How few T2′ squares a good lower bound needs

Example 1: carbonyl sulfide, in 6-31G

Carbonyl sulfide (COS, SMILES O=C=S). Its nuclei are fixed at these points, in Å:
O 0 0 1.667
C 0 0 0.513
S 0 0 −1.026
We keep 16 electrons in 24 localized RHF/6-31G orbitals, and freeze 14 core electrons. Filled in Hartree–Fock: 1 = sp(O), 2 = σ(O–C), 3 = πx(O–C), 4 = πy(O–C), 5 = σ(C–S), 6 = πx(C–S), 7 = πy(C–S), 8 = s(S). Empty: 9 = σ*(O–C), 10 = πx*(O–C–S), 11 = πy*(O–C–S), 12 = σ*(C–S). Outer (empty, and beyond the valence shells): 13–16 = s, px, py, pz on O; 17–20 = s, px, py, pz on C; 21–24 = s, px, py, pz on S.

H is the Hamiltonian in these orbitals, defined by its integrals rounded to doubles, and E₀ is its lowest singlet energy, in this finite basis and not the continuum. Energies are in millihartree, measured from the Hartree–Fock energy, rounded to −510.15154 hartree. Hartree–Fock means the solution that our iterations reach, which need not be the lowest. Bounds are proved, rounding errors included, and other numbers are only computed. The bounds are rounded outwards, and the windows between them come from the printed numbers, as do percentages. A solve can stop short of its optimum, usually by under 0.1 millihartree, so two solves of the same program can differ slightly.

A lower bound L comes from a semidefinite program that writes H − L as a sum of squares, plus terms that vanish at this electron number and spin. The P, Q and G conditions supply the squares O†O in which O is a sum of terms a_p a_q (P), of terms a†_p a†_q (Q), or of terms a†_p a_q and a constant (G). The T2′ condition supplies (C + u)†(C + u) + (C + v)(C + v)†, whose three-body parts cancel. Here C is a sum of cubic terms a†_p a_q a_r, and u and v are sums of single annihilators. We use the doublet part of T2′, in which C has spin ½ and is a sum of terms E_pq a_r, where E_pq = a†_p↑ a_q↑ + a†_p↓ a_q↓. The dual program minimizes the energy over one- and two-electron density matrices that give the vanishing terms a zero mean and no allowed square a negative one. No real state need have these relaxed density matrices. A square's mean is a quadratic form in its coefficients, so each condition says that this form's matrix has no negative eigenvalue. To write it, we normal-order the terms with respect to Hartree–Fock, and count distinct products of spin-orbital operators as orthonormal.

An upper bound comes from a trial state, for which we try two or more choices of orbitals and starting point, suggested by a rough solve with T2′, and keep the most promising. Apart from the bound, we compute the state's second-order perturbation correction, from a random sample of its terms if there are too many to sum.

A selected-CI trial state of about 2 million determinants in localized orbitals gives E₀ ≤ −289.0, and second-order perturbation theory would lower its energy by 0.95. P, Q and G give E₀ ≥ −368.4, so the window between the bounds is 79.4 wide.

With T2′ in full, E₀ ≥ −292.8, a window of 3.8. The certificate isn't unique, since a conserved quantity such as N̂ times an annihilator can be moved between C and u and v. We move all of those out of C, which makes its coefficients traceless. We count a doublet of squares as one, and call the sum of its squared coefficients its weight. The certificate then has 25 orthogonal T2′ squares that weigh over 1 millihartree, and their weights are 4200, 2500, 2400, 2400, 2200, 2200, 1800, 1700, 1700, 1500, 1300, 1100, 1100, 1000, 920, 750, 610, 610, 460, 460, 460, 410, 270, 270 and 3.3. That count can be set by how many squares our solver starts with (one for each orbital and four more), and need not be what the optimum requires.

A solver that stores the squares themselves pays for each one, so we now limit their number, and leave P, Q and G unlimited. The problem is no longer convex, so these bounds are proved but may not be the best at each rank. Each new square starts from a lowest eigenvector of the whole T2′ matrix at the present relaxed density matrices, and then all the squares are optimized again. We try the ranks 1 to 6, 8, 10 and 13, and stop early if we have 98.5% of the gain of T2′ in full. Eigenvalues are in thousandths. We rotate the squares among themselves so that their u and v are concentrated on few orbitals, and show their largest coefficients, in √hartree, for annihilators of spin up and with the doublet's whole weight. We show them up to rank 6, and at the last rank. E(p,q) is E_pq.

Rank 1. The lowest eigenvalues beforehand are −35.1, −35.1, −33.5, −31.5 and −31.5.
Square 1 weighs 8000: v = 0.03 a9 + 0.03 a5 − 0.03 a7 + …, u = −0.03 a9 + 0.02 a5 + …, C = −0.50 E(8,8) a8 + 0.49 E(1,1) a1 + 0.34 E(2,1) a1 + …
This gives E₀ ≥ −342.6, a window of 53.6, and gains 25.8.

Rank 2. The lowest eigenvalues beforehand are −20.2, −20.1, −18.8, −18.5 and −17.5.
Square 1 weighs 7400: v = 0.06 a5 + 0.05 a6 − 0.03 a1 + 0.03 a9 + …, u = −0.03 a9 + …, C = 0.39 E(2,2) a9 − 0.38 E(8,8) a8 + 0.37 E(1,1) a1 + …
Square 2 weighs 5900: v = 0.05 a3 + 0.05 a6 + …, u = 0.08 a12 + 0.07 a10 + 0.06 a17 + …, C = −0.31 E(1,1) a1 + 0.26 E(8,8) a8 + 0.24 E(21,8) a21 + …
This gives E₀ ≥ −331.7, a window of 42.7, and gains 10.9.

Rank 3. The lowest eigenvalues beforehand are −14.6, −14.0, −13.2, −12.7 and −12.4.
Square 1 weighs 6600: v = 0.06 a2 − 0.04 a9 + …, u = 0.06 a9 + 0.04 a11 + 0.04 a17 + …, C = 0.53 E(8,8) a8 − 0.44 E(1,1) a1 − 0.33 E(2,1) a1 + …
Square 2 weighs 5800: v = −0.06 a7 + 0.06 a6 + …, u = 0.12 a10 − 0.07 a11 + 0.06 a9 + …, C = 0.22 E(2,2) a9 − 0.20 E(14,3) a16 − 0.19 E(7,8) a23 + …
Square 3 weighs 2500 and is led by σ(C–S): v = 0.97 a5 + …, u = −0.73 a12 − 0.38 a24 − 0.29 a9 + …, C = −0.11 E(8,8) a8 + 0.08 E(2,2) a2 − 0.06 E(17,6) a18 + …
This gives E₀ ≥ −322.5, a window of 33.5, and gains 9.2.

Rank 4. The lowest eigenvalues beforehand are −13.0, −11.2, −10.4, −9.5 and −8.8.
Square 1 weighs 6500: v = 0.06 a2 − 0.04 a6 − 0.04 a7 − 0.03 a9 + 0.03 a1 + …, C = 0.46 E(8,8) a8 − 0.44 E(1,1) a1 − 0.30 E(2,1) a1 + …
Square 2 weighs 5800: v = −0.12 a7 − 0.09 a4 + 0.07 a3 + …, u = 0.14 a10 − 0.14 a11 + …, C = −0.29 E(8,8) a8 − 0.21 E(15,4) a16 − 0.20 E(14,3) a16 + …
Square 3 weighs 2400 and is led by σ(C–S): v = 1.00 a5 + …, u = −0.72 a12 − 0.40 a24 + …, C = −0.10 E(8,8) a8 + 0.06 E(9,2) a16 − 0.06 E(17,7) a19 + …
Square 4 weighs 2400 and is led by σ*(O–C): v = −0.45 a3 − 0.32 a6 + …, u = 0.93 a9 + 0.25 a13 + 0.25 a17 + …, C = 0.10 E(9,2) a16 − 0.09 E(2,2) a2 − 0.08 E(16,1) a13 + …
This gives E₀ ≥ −316.3, a window of 27.3, and gains 6.2.

Rank 5. The lowest eigenvalues beforehand are −10.3, −8.4, −8.1, −7.4 and −7.0.
Square 1 weighs 6000: v = 0.11 a6 − 0.07 a2 − 0.04 a3 + 0.04 a7 + …, u = 0.03 a21 + …, C = 0.44 E(1,1) a1 − 0.36 E(8,8) a8 + 0.30 E(2,1) a1 + …
Square 2 weighs 5800: v = −0.08 a6 + 0.04 a3 − 0.04 a7 + …, u = 0.14 a10 − 0.04 a16 + …, C = −0.41 E(8,8) a8 + 0.21 E(21,8) a24 + 0.21 E(2,2) a9 + …
Square 3 weighs 2500 and is led by σ*(O–C): v = −0.47 a3 − 0.31 a6 + …, u = 0.95 a9 + 0.27 a17 + 0.25 a13 + …, C = −0.12 E(2,2) a2 − 0.09 E(16,1) a13 + 0.08 E(9,2) a16 + …
Square 4 weighs 2400 and is led by σ(C–S): v = 1.01 a5 + …, u = −0.72 a12 − 0.43 a24 + …, C = −0.08 E(8,8) a8 − 0.05 E(17,6) a18 + 0.05 E(9,2) a16 + …
Square 5 weighs 1700 and is led by πy(O–C): v = 0.42 a4 + 0.34 a7 − 0.15 a3 + …, u = 0.36 a11 + 0.28 a19 + …, C = 0.09 E(15,14) a10 + 0.08 E(19,19) a11 + 0.08 E(4,3) a10 + …
This gives E₀ ≥ −312.5, a window of 23.5, and gains 3.8.

Rank 6. The lowest eigenvalues beforehand are −6.4, −6.0, −5.7, −5.5 and −4.8.
Square 1 weighs 5700: v = 0.10 a7 + 0.10 a6 + …, u = −0.05 a9 + 0.04 a21 + 0.04 a12 + …, C = 0.28 E(1,1) a1 + 0.21 E(13,16) a1 − 0.19 E(16,1) a13 + …
Square 2 weighs 5200: v = 0.06 a1 − 0.03 a8 + …, u = −0.03 a16 − 0.02 a1 + …, C = 0.47 E(8,8) a8 − 0.36 E(13,1) a13 − 0.26 E(1,1) a1 + …
Square 3 weighs 3600 and is led by σ(O–C): v = 1.23 a2 + 0.27 a1 + …, u = −1.06 a9 − 0.38 a12 − 0.31 a17 + …, C = 0.09 E(16,1) a13 − 0.08 E(2,2) a9 − 0.07 E(13,4) a15 + …
Square 4 weighs 2300 and is led by σ(C–S): v = 1.01 a5 + …, u = −0.68 a12 − 0.43 a24 + …, C = −0.08 E(8,8) a8 + 0.05 E(21,21) a12 − 0.05 E(17,7) a19 + …
Square 5 weighs 1900 and is led by πy(O–C): v = 0.48 a4 + 0.31 a7 + …, u = 0.43 a11 + 0.20 a19 + 0.12 a10 + …, C = −0.09 E(16,1) a13 − 0.09 E(9,2) a16 + 0.08 E(15,15) a4 + …
Square 6 weighs 1700 and is led by πx(O–C): v = 0.46 a3 + 0.32 a6 + …, u = 0.44 a10 + 0.19 a18 − 0.12 a11 + …, C = −0.09 E(13,14) a1 − 0.08 E(18,5) a17 − 0.08 E(8,8) a8 + …
This gives E₀ ≥ −308.2, a window of 19.2, and gains 4.3.

Rank 8. The lowest eigenvalues beforehand are −4.5, −4.4, −4.1, −3.5 and −3.5.
This gives E₀ ≥ −299.6, a window of 10.6, and gains 8.6.

Rank 10. The lowest eigenvalues beforehand are −2.6, −2.4, −2.2, −1.9 and −1.8.
This gives E₀ ≥ −296.6, a window of 7.6, and gains 3.0.

Rank 13. The lowest eigenvalues beforehand are −2.4, −1.8, −1.8, −1.7 and −1.1.
Square 1 weighs 5300 and is led by outer s(O): v = 1.16 a2 + 0.74 a1 + …, u = 1.75 a13 + …, C = −0.09 E(1,1) a1 − 0.08 E(16,16) a1 − 0.06 E(13,16) a1 + …
Square 2 weighs 3300 and is led by σ(C–S): v = 1.16 a5 + …, u = 1.04 a17 − 0.63 a20 + …, C = −0.06 E(5,5) a5 − 0.06 E(5,12) a12 + 0.05 E(8,8) a12 + …
Square 3 weighs 2900 and is led by outer pz(O): v = −0.63 a2 + 0.58 a1 + …, u = 1.30 a16 + …, C = −0.11 E(1,1) a1 − 0.10 E(16,16) a1 − 0.09 E(13,16) a1 + …
Square 4 weighs 2300 and is led by outer px(O): v = 0.35 a3 + …, u = 1.37 a14 + …, C = −0.08 E(14,14) a3 − 0.06 E(1,1) a3 − 0.06 E(3,10) a3 + …
Square 5 weighs 2200 and is led by outer py(O): v = 0.28 a4 + …, u = 1.38 a15 + …, C = −0.06 E(15,15) a4 − 0.05 E(1,1) a4 − 0.05 E(4,4) a11 + …
Square 6 weighs 2100 and is led by s(S): v = 0.95 a8 − 0.30 a2 + …, u = 0.59 a21 − 0.40 a20 + 0.29 a22 + …, C = −0.08 E(22,22) a8 − 0.08 E(8,8) a8 − 0.07 E(21,21) a8 + …
Square 7 weighs 2000 and is led by outer px(C): v = 0.71 a3 + 0.39 a6 + …, u = 0.99 a18 + …, C = −0.08 E(1,1) a10 + 0.08 E(18,18) a10 + 0.08 E(10,10) a10 + …
Square 8 weighs 2000 and is led by outer py(C): v = 0.63 a4 + 0.48 a7 + …, u = 1.01 a19 + …, C = 0.08 E(19,19) a11 + 0.08 E(11,11) a11 − 0.06 E(1,1) a11 + …
Square 9 weighs 1900 and is led by σ*(O–C): v = −0.39 a1 + …, u = 1.03 a9 + 0.42 a20 + 0.37 a12 + 0.30 a17 + …, C = 0.07 E(2,2) a9 + 0.05 E(4,2) a11 − 0.05 E(1,1) a1 + …
Square 10 weighs 1500 and is led by σ*(C–S): v = −0.43 a2 + …, u = 0.64 a12 + 0.56 a24 − 0.34 a20 + …, C = 0.09 E(8,8) a8 + 0.07 E(24,24) a8 + 0.06 E(12,5) a17 + …
Square 11 weighs 1400 and is led by outer px(S): v = 0.57 a6 − 0.18 a3 + …, u = 0.65 a22 − 0.18 a21 + …, C = −0.11 E(8,8) a10 − 0.10 E(8,8) a6 − 0.09 E(21,22) a8 + …
Square 12 weighs 1000 and is led by πy(O–C): v = 0.46 a4 − 0.40 a7 − 0.11 a3 + …, C = −0.13 E(1,1) a11 + 0.12 E(8,8) a11 − 0.11 E(4,4) a11 + …
Square 13 weighs 1000 and is led by outer py(S): v = 0.31 a7 + …, u = 0.80 a23 + …, C = −0.07 E(8,8) a7 − 0.06 E(21,23) a8 − 0.06 E(23,23) a7 + …
This gives E₀ ≥ −294.5, a window of 5.5, and gains 2.1.

Of the 75.6 that T2′ can gain, rank 1 gets 34%, rank 5 gets 74% and rank 8 gets 91%.

Example 2: performic acid with its O4–H6 bond stretched to 2.00 Å, in 6-31G

The definitions and methods carry over from above, with every symbol now referring to this example.

Performic acid (CH₂O₃, SMILES O=COO, with its heavy atoms numbered from the left), with its O4–H6 bond stretched from 0.99 to 2.00 Å. Its nuclei are fixed at these points, in Å:
O1 0.615 −1.218 0
C −0.477 −0.731 0
O3 −0.736 0.562 0
O4 0.42 1.36 0
H5 −1.438 −1.264 0
H6 1.907 0.022 0
We keep 24 electrons in 36 localized RHF/6-31G orbitals, and freeze 8 core electrons. Filled in Hartree–Fock: 1 = sp(O1), 2 = p(O1), 3 = σ(O1–C), 4 = πz(O1–C), 5 = σ(C–O3), 6 = σ(C–H5), 7 = sp(O3), 8 = pz(O3), 9 = σ(O3–O4), 10 = s(O4), 11 = pz(O4), 12 = σ(O4–H6). Empty: 13 = σ*(O1–C), 14 = πz*(O1–C), 15 = σ*(C–O3), 16 = σ*(C–H5), 17 = σ*(O3–O4), 18 = σ*(O4–H6). Outer (empty, and beyond the valence shells): 19–22 = s, px, py, pz on O1; 23–26 = s, px, py, pz on C; 27–30 = s, px, py, pz on O3; 31–34 = s, px, py, pz on O4; 35 = s on H5; 36 = s on H6.

Energies are in millihartree, measured from the Hartree–Fock energy, rounded to −263.20152 hartree.

A selected-CI trial state of about 1 million determinants in localized orbitals gives E₀ ≤ −516.9, and second-order perturbation theory would lower its energy by 21.8. P, Q and G give E₀ ≥ −706.1, so the window between the bounds is 189.2 wide.

With T2′ in full, E₀ ≥ −551.0, a window of 34.1. The certificate then has 40 orthogonal T2′ squares that weigh over 1 millihartree, and their weights are 4300, 4000, 3600, 3000, 2700, 2600, 2500, 2500, 2400, 2300, 2300, 2300, 2200, 2000, 1900, 1800, 1700, 1700, 1600, 1600, 1300, 1200, 1100, 1000, 980, 960, 910, 790, 760, 670, 620, 600, 570, 490, 99, 69, 13, 8.0, 4.5 and 2.6.

Rank 1. The lowest eigenvalues beforehand are −69.0, −59.9, −58.6, −54.8 and −50.3.
Square 1 weighs 10000: v = 0.07 a9 − 0.07 a5 + 0.05 a6 + …, u = 0.05 a13 − 0.05 a14 + …, C = −0.61 E(6,6) a6 + 0.43 E(10,10) a9 − 0.34 E(1,1) a1 + …
This gives E₀ ≥ −672.2, a window of 155.3, and gains 33.9.

Rank 2. The lowest eigenvalues beforehand are −52.9, −44.2, −43.2, −40.7 and −38.3.
Square 1 weighs 10000: v = 0.07 a9 + 0.06 a6 − 0.04 a7 + …, u = −0.06 a17 + 0.04 a13 + …, C = −0.63 E(6,6) a6 + 0.45 E(10,10) a9 − 0.35 E(10,10) a10 + …
Square 2 weighs 3200 and is led by σ(C–O3): v = 0.99 a5 + …, u = −0.77 a15 + …, C = 0.10 E(1,1) a25 + 0.09 E(13,3) a20 − 0.09 E(13,3) a19 + …
This gives E₀ ≥ −651.1, a window of 134.2, and gains 21.1.

Rank 3. The lowest eigenvalues beforehand are −46.2, −39.5, −38.3, −36.7 and −32.9.
Square 1 weighs 8900: v = 0.06 a9 + 0.05 a6 + 0.04 a12 + …, u = 0.05 a12 − 0.03 a17 + …, C = −0.54 E(6,6) a6 + 0.32 E(10,10) a9 + 0.25 E(9,9) a17 + …
Square 2 weighs 8000: v = −0.16 a9 − 0.07 a3 + …, u = 0.23 a14 − 0.11 a13 + 0.05 a17 + …, C = 0.33 E(3,3) a3 − 0.27 E(10,10) a9 + 0.26 E(10,10) a10 + …
Square 3 weighs 2900 and is led by σ(C–O3): v = 0.99 a5 + …, u = −0.79 a15 + …, C = −0.09 E(29,27) a7 + 0.08 E(15,5) a25 + 0.07 E(1,1) a25 + …
This gives E₀ ≥ −636.2, a window of 119.3, and gains 14.9.

Rank 4. The lowest eigenvalues beforehand are −33.1, −31.1, −29.3, −26.6 and −25.6.
Square 1 weighs 8700: v = 0.22 a9 + 0.08 a3 − 0.07 a7 + …, u = 0.13 a13 − 0.11 a17 + …, C = 0.35 E(10,10) a9 − 0.24 E(3,3) a13 − 0.23 E(3,3) a3 + …
Square 2 weighs 8600: v = 0.09 a12 + 0.04 a6 − 0.03 a4 + …, u = 0.08 a12 + 0.03 a16 + …, C = −0.55 E(6,6) a6 − 0.32 E(16,16) a6 + 0.27 E(3,3) a3 + …
Square 3 weighs 4200: v = −0.26 a2 − 0.19 a1 + 0.15 a9 + 0.14 a3 + …, u = 0.39 a14 + …, C = 0.20 E(3,3) a3 + 0.15 E(3,3) a13 + 0.14 E(21,2) a19 + …
Square 4 weighs 2900 and is led by σ(C–O3): v = 0.99 a5 + …, u = −0.79 a15 + …, C = −0.10 E(29,27) a7 − 0.08 E(7,7) a7 + 0.08 E(15,5) a25 + …
This gives E₀ ≥ −625.7, a window of 108.8, and gains 10.5.

Rank 5. The lowest eigenvalues beforehand are −23.8, −22.5, −22.3, −21.5 and −19.9.
Square 1 weighs 8300: v = 0.09 a12 + 0.04 a6 + 0.03 a2 + …, u = 0.09 a12 + 0.03 a16 + …, C = −0.56 E(6,6) a6 − 0.33 E(16,16) a6 + 0.29 E(3,3) a3 + …
Square 2 weighs 7800: v = 0.30 a9 − 0.09 a7 + 0.07 a3 + …, u = 0.13 a13 − 0.13 a17 + …, C = 0.32 E(10,10) a9 − 0.25 E(3,3) a13 − 0.24 E(31,10) a32 + …
Square 3 weighs 4400: v = −0.20 a2 + 0.20 a9 + 0.18 a3 − 0.16 a1 + …, u = 0.40 a14 + …, C = 0.27 E(3,3) a3 + 0.17 E(13,13) a3 − 0.16 E(22,4) a20 + …
Square 4 weighs 3200 and is led by σ(C–O3): v = 1.09 a5 + …, u = −0.46 a33 + 0.37 a25 + 0.37 a27 − 0.34 a29 + …, C = −0.07 E(29,27) a7 − 0.07 E(5,15) a15 − 0.06 E(5,5) a5 + …
Square 5 weighs 2600 and is led by σ*(C–O3): v = 0.47 a9 + 0.42 a7 − 0.31 a8 + …, u = 0.77 a15 − 0.17 a33 + …, C = 0.08 E(5,5) a15 − 0.07 E(7,7) a27 + 0.07 E(15,5) a27 + …
This gives E₀ ≥ −616.5, a window of 99.6, and gains 9.2.

Rank 6. The lowest eigenvalues beforehand are −23.0, −20.3, −19.6, −18.8 and −17.5.
Square 1 weighs 7800: v = 0.11 a12 + 0.05 a6 + 0.04 a10 + …, u = 0.08 a12 + 0.03 a16 + …, C = −0.56 E(6,6) a6 − 0.38 E(16,16) a6 − 0.24 E(35,35) a6 + …
Square 2 weighs 6900: v = −0.10 a2 + 0.09 a8 − 0.08 a1 + …, u = 0.18 a14 + 0.08 a17 + …, C = 0.26 E(10,10) a10 − 0.24 E(10,11) a10 − 0.22 E(6,6) a16 + …
Square 3 weighs 4200 and is led by σ(O3–O4): v = 0.71 a9 + …, u = 0.33 a14 − 0.18 a33 + 0.17 a15 + …, C = −0.17 E(30,8) a27 + 0.16 E(10,10) a17 − 0.13 E(13,3) a19 + …
Square 4 weighs 3400 and is led by σ(C–O3): v = 1.12 a5 + 0.36 a7 + …, u = −0.64 a33 + 0.49 a31 + 0.29 a25 + …, C = −0.07 E(29,27) a7 + 0.07 E(29,7) a27 − 0.07 E(5,15) a15 + …
Square 5 weighs 3100 and is led by σ(O1–C): v = 1.09 a3 + …, u = 0.96 a13 + 0.25 a19 + 0.25 a24 + 0.24 a23 + …, C = −0.12 E(1,1) a1 − 0.08 E(20,19) a1 − 0.07 E(20,20) a1 + …
Square 6 weighs 2500 and is led by σ*(C–O3): v = 0.58 a7 + 0.34 a9 − 0.27 a8 + …, u = 0.82 a15 − 0.18 a25 + …, C = 0.08 E(5,5) a15 − 0.07 E(30,27) a8 − 0.07 E(27,8) a30 + …
This gives E₀ ≥ −605.8, a window of 88.9, and gains 10.7.

Rank 8. The lowest eigenvalues beforehand are −20.0, −19.1, −18.5, −16.9 and −15.8.
This gives E₀ ≥ −593.2, a window of 76.3, and gains 12.6.

Rank 10. The lowest eigenvalues beforehand are −16.2, −14.0, −11.2, −10.7 and −9.3.
This gives E₀ ≥ −581.2, a window of 64.3, and gains 12.0.

Rank 13. The lowest eigenvalues beforehand are −9.6, −7.9, −7.2, −6.9 and −5.0.
Square 1 weighs 6900: v = 0.06 a10 − 0.05 a1 + …, u = 0.08 a33 + 0.05 a18 + 0.04 a12 + …, C = 0.39 E(34,11) a31 − 0.25 E(31,31) a10 − 0.21 E(13,3) a20 + …
Square 2 weighs 5200 and is led by outer s(O3): v = 0.93 a5 + 0.74 a7 + 0.57 a9 + …, u = 1.71 a27 + …, C = −0.09 E(7,7) a7 − 0.07 E(28,28) a7 − 0.07 E(29,29) a7 + …
Square 3 weighs 3400 and is led by s(O4): v = 0.97 a10 + 0.36 a9 + …, u = −0.92 a33 + 0.75 a31 + 0.54 a32 + …, C = −0.11 E(31,11) a34 + 0.09 E(31,34) a11 − 0.07 E(33,33) a10 + …
Square 4 weighs 3300 and is led by outer py(O3): v = −0.58 a5 + 0.44 a9 + 0.27 a1 + …, u = 1.34 a29 − 0.34 a32 + …, C = 0.07 E(5,5) a5 − 0.06 E(7,7) a17 − 0.05 E(9,17) a17 + …
Square 5 weighs 3300 and is led by σ(O1–C): v = 1.14 a3 + 0.27 a1 + …, u = 1.01 a13 + 0.24 a23 + …, C = −0.08 E(1,1) a1 − 0.07 E(20,20) a1 − 0.07 E(20,19) a1 + …
Square 6 weighs 3200: v = 0.34 a12 − 0.08 a18 + …, C = 0.20 E(34,11) a31 − 0.17 E(10,10) a18 + 0.17 E(31,10) a31 + …
Square 7 weighs 3200 and is led by outer px(O3): v = 0.50 a9 − 0.33 a7 + 0.26 a5 + …, u = 1.29 a28 − 0.34 a32 + …, C = 0.10 E(7,7) a7 + 0.09 E(28,28) a7 + 0.09 E(32,11) a34 + …
Square 8 weighs 2900 and is led by outer pz(O3): v = 0.60 a8 + 0.31 a4 + …, u = 1.39 a30 + …, C = −0.11 E(30,30) a8 − 0.09 E(27,27) a8 − 0.09 E(28,28) a8 + …
Square 9 weighs 2600 and is led by outer s(O1): v = −0.56 a1 − 0.24 a2 + …, u = 0.83 a19 + 0.74 a21 + 0.53 a20 + …, C = −0.12 E(36,36) a18 − 0.11 E(36,18) a36 − 0.07 E(18,18) a18 + …
Square 10 weighs 2500 and is led by σ*(C–H5): v = −0.83 a6 + …, u = 0.84 a16 + 0.46 a35 + …, C = −0.20 E(35,16) a35 − 0.14 E(35,16) a16 + 0.13 E(16,16) a6 + …
Square 11 weighs 2100 and is led by πz*(O1–C): u = 0.50 a14 + …, C = −0.14 E(23,4) a23 − 0.12 E(26,4) a26 + 0.11 E(1,4) a1 + …
Square 12 weighs 2100 and is led by σ*(C–O3): v = −0.40 a4 + 0.23 a1 + …, u = 0.93 a15 − 0.28 a25 + …, C = 0.09 E(5,5) a15 − 0.06 E(25,15) a15 + 0.06 E(22,4) a22 + …
Square 13 weighs 2100 and is led by σ*(O3–O4): v = 0.25 a9 − 0.25 a1 − 0.22 a5 + …, u = 0.56 a17 − 0.31 a32 + …, C = 0.13 E(10,10) a17 + 0.11 E(32,32) a17 + 0.10 E(11,11) a17 + …
This gives E₀ ≥ −570.9, a window of 54.0, and gains 10.3.

Of the 155.1 that T2′ can gain, rank 1 gets 22% and rank 8 gets 73%.

Example 3: dioxirane with its C–H4 and C–H5 bonds stretched to 1.80 Å, in 6-31G

The definitions and methods carry over from above, with every symbol now referring to this example.

Dioxirane (CH₂O₂, SMILES C1OO1, with its heavy atoms numbered from the left), with its C–H4 and C–H5 bonds stretched from 1.09 to 1.80 Å. Its nuclei are fixed at these points, in Å:
C 0 0 0.697
O2 0 0.702 −0.468
O3 0 −0.702 −0.468
H4 −1.526 0 1.652
H5 1.526 0 1.652
We keep 18 electrons in 28 localized RHF/6-31G orbitals, and freeze 6 core electrons. Filled in Hartree–Fock: 1 = σ(C–O2), 2 = σ(C–O3), 3 = σ(H4–C–H5), 4 = σ′(H4–C–H5), 5 = sp(O2), 6 = px(O2), 7 = σ(O2–O3), 8 = sp(O3), 9 = px(O3). Empty: 10 = σ*(C–O2), 11 = σ*(C–O3), 12 = σ*(C–H4), 13 = σ*(C–H5), 14 = σ*(O2–O3). Outer (empty, and beyond the valence shells): 15–18 = s, px, py, pz on C; 19–22 = s, px, py, pz on O2; 23–26 = s, px, py, pz on O3; 27 = s on H4; 28 = s on H5.

Energies are in millihartree, measured from the Hartree–Fock energy, rounded to −188.24215 hartree.

A selected-CI trial state of about 1 million determinants in natural orbitals gives E₀ ≤ −418.3, and second-order perturbation theory would lower its energy by 8.8. P, Q and G give E₀ ≥ −543.1, so the window between the bounds is 124.8 wide.

With T2′ in full, E₀ ≥ −431.9, a window of 13.6. The certificate then has 30 orthogonal T2′ squares that weigh over 1 millihartree, and their weights are 4400, 3700, 2600, 2500, 2400, 2400, 2300, 2200, 2100, 1900, 1800, 1700, 1600, 1600, 1400, 1300, 950, 890, 780, 760, 720, 700, 700, 620, 530, 470, 380, 210, 3.7 and 1.1.

Rank 1. The lowest eigenvalues beforehand are −68.2, −61.7, −53.3, −51.4 and −50.7.
Square 1 weighs 7200: v = −0.06 a7 − 0.04 a3 + …, u = 0.06 a11 + 0.06 a10 − 0.04 a3 + …, C = −0.49 E(5,5) a5 − 0.49 E(8,8) a8 + 0.24 E(2,11) a2 + …
This gives E₀ ≥ −516.2, a window of 97.9, and gains 26.9.

Rank 2. The lowest eigenvalues beforehand are −43.0, −42.6, −34.7, −33.9 and −33.0.
Square 1 weighs 7300: v = 0.07 a7 + …, u = −0.05 a11 − 0.05 a10 − 0.05 a18 + 0.03 a3 + …, C = 0.45 E(8,8) a8 + 0.45 E(5,5) a5 − 0.29 E(2,11) a2 + …
Square 2 weighs 3100: v = 0.51 a3 + …, u = −0.28 a12 + 0.17 a13 + …, C = 0.12 E(4,12) a4 − 0.11 E(15,3) a15 − 0.11 E(4,3) a4 + …
This gives E₀ ≥ −501.0, a window of 82.7, and gains 15.2.

Rank 3. The lowest eigenvalues beforehand are −28.3, −26.7, −25.3, −22.7 and −22.5.
Square 1 weighs 7500: v = −0.03 a2 − 0.03 a1 + …, u = 0.05 a10 + 0.05 a11 + 0.04 a18 + …, C = −0.42 E(5,5) a5 − 0.42 E(8,8) a8 + 0.29 E(1,10) a1 + …
Square 2 weighs 3200: v = 0.50 a3 + …, u = −0.25 a12 + 0.17 a13 + …, C = −0.13 E(4,3) a4 + 0.12 E(4,12) a4 − 0.11 E(15,3) a15 + …
Square 3 weighs 2600 and is led by σ(O2–O3): v = 0.80 a7 + …, u = 0.45 a11 + 0.45 a10 + 0.23 a18 − 0.17 a23 + …, C = −0.13 E(25,8) a23 + 0.13 E(21,5) a19 − 0.11 E(25,9) a24 + …
This gives E₀ ≥ −487.6, a window of 69.3, and gains 13.4.

Rank 4. The lowest eigenvalues beforehand are −22.4, −21.8, −19.4, −18.5 and −18.1.
Square 1 weighs 6900: v = 0.02 a13 + …, u = 0.03 a23 − 0.02 a3 − 0.02 a13 + …, C = −0.46 E(5,5) a5 − 0.42 E(8,8) a8 + 0.31 E(1,10) a1 + …
Square 2 weighs 3800: v = 0.47 a3 + …, u = −0.17 a11 − 0.15 a12 − 0.12 a10 + …, C = −0.20 E(24,9) a23 + 0.17 E(10,10) a10 − 0.17 E(20,6) a19 + …
Square 3 weighs 3100 and is led by σ(O2–O3): v = 0.84 a7 + 0.25 a2 + …, u = 0.21 a11 − 0.18 a13 + 0.17 a12 + …, C = 0.14 E(8,8) a14 − 0.14 E(5,5) a14 − 0.12 E(25,9) a24 + …
Square 4 weighs 2400 and is led by σ(C–O3): v = 0.76 a2 + 0.26 a1 + …, u = −0.61 a11 − 0.24 a10 − 0.24 a18 + …, C = 0.11 E(24,9) a23 + 0.10 E(26,23) a8 + 0.10 E(26,24) a9 + …
This gives E₀ ≥ −477.5, a window of 59.2, and gains 10.1.

Rank 5. The lowest eigenvalues beforehand are −19.2, −17.7, −17.4, −16.4 and −15.3.
Square 1 weighs 6900: v = 0.03 a5 − 0.03 a13 + 0.02 a8 + …, u = 0.03 a13 + 0.03 a11 + …, C = 0.46 E(5,5) a5 + 0.46 E(8,8) a8 + 0.25 E(19,21) a5 + …
Square 2 weighs 3300 and is led by σ(O2–O3): v = 0.83 a7 + …, u = −0.65 a19 − 0.21 a23 + …, C = 0.16 E(21,6) a20 − 0.15 E(20,6) a19 + 0.14 E(21,5) a19 + …
Square 3 weighs 2600 and is led by σ(C–O3): v = 0.91 a2 + 0.24 a7 + 0.23 a8 + …, u = −0.69 a11 − 0.22 a18 + …, C = 0.12 E(26,23) a8 + 0.11 E(24,9) a23 + 0.10 E(26,24) a9 + …
Square 4 weighs 2500 and is led by σ(C–O2): v = 0.89 a1 + 0.23 a7 + …, u = −0.71 a10 − 0.21 a18 + 0.18 a19 + …, C = −0.13 E(5,5) a5 + 0.10 E(22,19) a5 + 0.10 E(22,20) a6 + …
Square 5 weighs 2400 and is led by σ(H4–C–H5): v = 0.59 a3 + …, u = −0.28 a12 + 0.25 a13 + …, C = −0.13 E(24,9) a23 + 0.13 E(4,12) a4 − 0.12 E(4,3) a4 + …
This gives E₀ ≥ −466.3, a window of 48.0, and gains 11.2.

Rank 6. The lowest eigenvalues beforehand are −15.6, −14.7, −11.6, −11.0 and −10.8.
Square 1 weighs 7100: v = 0.04 a5 − 0.03 a13 + …, u = 0.03 a11 + 0.03 a13 + 0.03 a12 + …, C = 0.52 E(5,5) a5 + 0.51 E(8,8) a8 + 0.27 E(19,21) a5 + …
Square 2 weighs 3400 and is led by σ(O2–O3): v = 0.83 a7 + …, u = −0.81 a19 − 0.32 a23 − 0.23 a25 − 0.21 a15 + …, C = 0.13 E(21,6) a20 + 0.12 E(21,5) a19 − 0.12 E(25,9) a24 + …
Square 3 weighs 2600 and is led by σ(C–O3): v = 0.92 a2 + 0.25 a7 + …, u = −0.68 a11 + 0.22 a23 − 0.22 a18 + …, C = 0.12 E(26,23) a8 + 0.11 E(26,24) a9 + 0.09 E(24,9) a23 + …
Square 4 weighs 2500 and is led by σ(C–O2): v = 0.90 a1 + 0.25 a7 + …, u = −0.71 a10 − 0.21 a18 + 0.19 a17 + …, C = −0.10 E(5,5) a5 + 0.10 E(22,20) a6 + 0.10 E(22,19) a5 + …
Square 5 weighs 2300 and is led by σ(H4–C–H5): v = 0.61 a3 + …, u = −0.27 a12 + 0.22 a13 + …, C = −0.12 E(24,9) a23 − 0.12 E(15,3) a18 + 0.12 E(4,12) a4 + …
Square 6 weighs 2000 and is led by outer px(O2): v = −0.44 a9 − 0.43 a6 + 0.24 a4 + …, u = 0.75 a20 + 0.37 a24 + …, C = 0.07 E(5,5) a6 + 0.06 E(5,6) a5 + 0.06 E(16,3) a15 + …
This gives E₀ ≥ −460.0, a window of 41.7, and gains 6.3.

Rank 8. The lowest eigenvalues beforehand are −13.0, −10.1, −9.1, −8.7 and −8.5.
This gives E₀ ≥ −451.6, a window of 33.3, and gains 8.4.

Rank 10. The lowest eigenvalues beforehand are −7.2, −6.6, −6.2, −6.2 and −4.5.
This gives E₀ ≥ −445.0, a window of 26.7, and gains 6.6.

Rank 13. The lowest eigenvalues beforehand are −5.0, −4.7, −3.7, −2.9 and −2.7.
Square 1 weighs 5000 and is led by outer s(O2): v = 0.99 a5 + 0.64 a1 + 0.46 a7 + …, u = 1.70 a19 + …, C = −0.10 E(21,21) a5 − 0.10 E(5,5) a5 − 0.09 E(22,22) a5 + …
Square 2 weighs 4900 and is led by outer s(O3): v = 0.99 a8 + 0.58 a2 + 0.43 a7 + …, u = 1.70 a23 + …, C = −0.10 E(25,25) a8 − 0.09 E(8,8) a8 − 0.08 E(26,26) a8 + …
Square 3 weighs 3100 and is led by outer pz(O3): v = 0.75 a2 + …, u = 1.37 a26 + …, C = 0.07 E(8,8) a11 − 0.07 E(23,26) a8 + 0.07 E(9,9) a11 + …
Square 4 weighs 3000: v = 0.31 a3 + …, u = 0.15 a18 + 0.14 a16 − 0.10 a13 + 0.07 a14 + …, C = −0.24 E(27,4) a27 − 0.18 E(15,3) a18 + 0.15 E(28,4) a28 + …
Square 5 weighs 3000 and is led by outer pz(O2): v = 0.73 a1 + …, u = 1.35 a22 + …, C = −0.08 E(19,22) a5 + 0.08 E(5,5) a10 − 0.07 E(22,22) a1 + …
Square 6 weighs 2700 and is led by outer py(O2): v = −0.63 a7 + …, u = 1.15 a21 − 0.37 a25 + 0.28 a14 + …, C = 0.11 E(21,21) a14 + 0.11 E(5,5) a14 + 0.10 E(6,6) a14 + …
Square 7 weighs 2700 and is led by outer px(O2): v = 0.52 a6 + …, u = 1.39 a20 + …, C = −0.11 E(20,20) a6 − 0.11 E(6,6) a6 − 0.10 E(5,5) a6 + …
Square 8 weighs 2500 and is led by outer py(O3): v = 0.57 a7 + …, u = 1.07 a25 + 0.33 a14 − 0.25 a21 + …, C = 0.12 E(25,25) a14 − 0.12 E(25,25) a25 + 0.11 E(8,8) a14 + …
Square 9 weighs 2400 and is led by outer px(O3): v = 0.29 a9 + …, u = 1.41 a24 + …, C = −0.10 E(9,9) a9 − 0.08 E(8,8) a9 − 0.08 E(25,25) a9 + …
Square 10 weighs 2100 and is led by outer s(C): v = 0.62 a3 + …, u = 0.97 a15 + 0.21 a18 − 0.20 a16 + …, C = 0.09 E(15,4) a16 − 0.08 E(27,12) a12 + 0.08 E(27,3) a27 + …
Square 11 weighs 1600 and is led by σ*(C–O3): v = 0.32 a9 − 0.25 a2 + …, u = 0.74 a11 + 0.32 a17 + 0.31 a18 + …, C = 0.08 E(17,11) a11 − 0.06 E(8,8) a2 + 0.06 E(2,2) a11 + …
Square 12 weighs 1500 and is led by σ′(H4–C–H5): v = 0.40 a4 + …, u = −0.26 a12 + 0.21 a13 − 0.09 a16 + …, C = 0.15 E(27,4) a27 − 0.13 E(16,4) a16 − 0.12 E(28,28) a13 + …
Square 13 weighs 1400 and is led by σ*(C–O2): v = −0.20 a1 + 0.17 a5 + …, u = 0.76 a10 − 0.35 a17 + 0.32 a18 + …, C = −0.07 E(17,10) a10 + 0.07 E(1,1) a10 − 0.06 E(5,5) a1 + …
This gives E₀ ≥ −438.5, a window of 20.2, and gains 6.5.

Of the 111.2 that T2′ can gain, rank 1 gets 24%, rank 6 gets 75% and rank 13 gets 94%.